Comparing 11 minima of two electrons on four charges 1/3

Two electrons move in the continuum around fixed charges 1/3, 1/3, 1/3 and 1/3. In atomic units Ĥ has their kinetic energy and all Coulomb energies, including C/R among the centres. E(R) is the lowest level of the symmetry named:
(a) X(1), X(2), X(3) and X(4) lie on a line in that order, with spacing R: ¹Σg⁺ (totally symmetric) of D∞h
(b) X(1), X(2), X(3) and X(4) go round a rectangle, whose side X(1)–X(2) is R and whose side X(2)–X(3) is 5R/4: ¹Ag of D2h
(c) X(1), X(2), X(3) and X(4) go round a rectangle, whose side X(1)–X(2) is R and whose side X(2)–X(3) is 3R/2: ¹Ag of D2h
(d) X(1), X(2), X(3) and X(4) go round a rectangle, whose side X(1)–X(2) is R and whose side X(2)–X(3) is 2R: ¹Ag of D2h
(e) X(1), X(2), X(3) and X(4) lie on a line in that order, with spacings R, 2R/3 and R: ¹Σg⁺ (totally symmetric) of D∞h
(f) X(1), X(2), X(3) and X(4) lie on a line in that order, with spacings R, 3R/2 and R: ¹Σg⁺ (totally symmetric) of D∞h
(g) X(1), X(2), X(3) and X(4) lie on a line in that order, with spacings R, 2R and R: ¹Σg⁺ (totally symmetric) of D∞h
(h) X(2), X(3) and X(4) form an equilateral triangle, at a distance R from X(1) at its centre: ¹A₁′ of D3h
(i) X(1), X(2), X(3) and X(4) go round a square of side R: ¹A₁g of D4h
(j) X(1), X(2), X(3) and X(4) form a regular tetrahedron of edge R: ¹A₁ of Td
(k) X(1), X(2), X(3) and X(4) go round a rhombus of side R, whose angle at X(1) is 60°: ¹Ag of D2h
How do their minima over R compare?

Bounds are rounded outwards (lower ones down, upper ones up). Differences between minima and their percentages come from the printed bounds.

At sizes chosen from an uncertified scan of each curve, correlated Gaussians give upper bounds. Lower bounds come from Bazley's projection of the repulsion, or from Temple's inequality weighted by the inverse kinetic energy, with Bazley's bound on the next level of the same symmetry. Near each minimum:

curve | C | enclosures of E at sizes R
(a) | 3·(1/9)/1 + 2·(1/9)/2 + (1/9)/3 ≈ 0.481 | [−0.26854839, −0.26854705] at 1.813, [−0.26855181, −0.26855020] at 1.82, [−0.268548218, −0.268547220] at 1.835
(b) | 2·(1/9)/1 + 2·(1/9)/1.25 + 2·(1/9)/1.601 ≈ 0.539 | [−0.294794188, −0.294793640] at 1.814, [−0.294795248, −0.294794702] at 1.82, [−0.294794351, −0.294793810] at 1.824
(c) | 2·(1/9)/1 + 2·(1/9)/1.5 + 2·(1/9)/1.803 ≈ 0.494 | [−0.288600267, −0.288599670] at 1.686, [−0.288601222, −0.288600685] at 1.69, [−0.288600107, −0.288599569] at 1.696
(d) | 2·(1/9)/1 + 2·(1/9)/2 + 2·(1/9)/2.236 ≈ 0.433 | [−0.272425838, −0.272425307] at 1.5555, [−0.272426976, −0.272426380] at 1.56, [−0.272425805, −0.272425359] at 1.5655
(e) | (1/9)/0.667 + 2·(1/9)/1 + 2·(1/9)/1.667 + (1/9)/2.667 ≈ 0.564 | [−0.26640427, −0.26640291] at 2.11, [−0.26640784, −0.26640619] at 2.12, [−0.26640522, −0.26640359] at 2.133
(f) | 2·(1/9)/1 + (1/9)/1.5 + 2·(1/9)/2.5 + (1/9)/3.5 ≈ 0.417 | [−0.258796682, −0.258795683] at 1.683, [−0.25879896, −0.25879775] at 1.69, [−0.25879661, −0.25879540] at 1.702
(g) | 2·(1/9)/1 + (1/9)/2 + 2·(1/9)/3 + (1/9)/4 ≈ 0.380 | [−0.248142139, −0.248141236] at 1.832, [−0.248143893, −0.248142941] at 1.85, [−0.248142021, −0.248141290] at 1.858
(h) | 3·(1/9)/1 + 3·(1/9)/1.732 ≈ 0.526 | [−0.28874129, −0.28873844] at 1.792, [−0.28874869, −0.28874503] at 1.8, [−0.28874248, −0.28873934] at 1.82
(i) | 4·(1/9)/1 + 2·(1/9)/1.414 ≈ 0.602 | [−0.29752817, −0.29752703] at 2.012, [−0.29753001, −0.29752887] at 2.02, [−0.29752806, −0.29752701] at 2.027
(j) | 6·(1/9)/1 ≈ 0.667 | [−0.30445697, −0.30445315] at 2.188, [−0.30446340, −0.30445978] at 2.2, [−0.30445635, −0.30445298] at 2.219
(k) | 5·(1/9)/1 + (1/9)/1.732 ≈ 0.620 | [−0.29624089, −0.29623944] at 2.094, [−0.296242097, −0.296241117] at 2.1, [−0.29624075, −0.29623951] at 2.109

Scaling lengths by R turns R²Ĥ into a kinetic energy plus R times a fixed potential, so R²E is concave and lies above its chords. The chords through those sizes bound the minimum, and chords through further ones, which are not listed, show that E is higher in the rest of the range given. Where that range is open at one end or both, bounds without the electrons' repulsion cover what remains.

curve | sizes solved | range | R at the minimum | minimum | above (j)
(a) | 13 | all R | 1.813 to 1.835 | [−0.2685548, −0.26855020] | [0.03590498, 0.03591590] (±0.015%)
(b) | 13 | all R | 1.814 to 1.824 | [−0.29479561, −0.294794702] | [0.00966417, 0.009671398] (±0.037%)
(c) | 14 | all R | 1.686 to 1.696 | [−0.28860166, −0.288600685] | [0.01585812, 0.015865415] (±0.023%)
(d) | 15 | all R | 1.5555 to 1.5655 | [−0.27242734, −0.272426380] | [0.03203244, 0.032039720] (±0.011%)
(e) | 13 | all R | 2.11 to 2.133 | [−0.2664092, −0.26640619] | [0.03805058, 0.03805991] (±0.012%)
(f) | 15 | all R | 1.683 to 1.702 | [−0.2588012, −0.25879775] | [0.04565858, 0.04566835] (±0.011%)
(g) | 18 | all R | 1.832 to 1.858 | [−0.24814899, −0.248142941] | [0.05631079, 0.056323159] (±0.011%)
(h) | 12 | all R | 1.792 to 1.82 | [−0.2887547, −0.28874503] | [0.01570508, 0.01572107] (±0.051%)
(i) | 13 | all R | 2.012 to 2.027 | [−0.2975305, −0.29752887] | [0.00692928, 0.00693723] (±0.057%)
(j) | 12 | all R | 2.188 to 2.219 | [−0.3044661, −0.30445978] | —
(k) | 13 | all R | 2.094 to 2.109 | [−0.29624287, −0.296241117] | [0.00821691, 0.008224983] (±0.049%)

The minima are ordered (j) < (i) < (k) < (b) < (h) < (c) < (d) < (a) < (e) < (f) < (g). At R = 2.2, (j) is at least 0.00692928 below each of the others anywhere in its range. Nothing is proved about other shapes.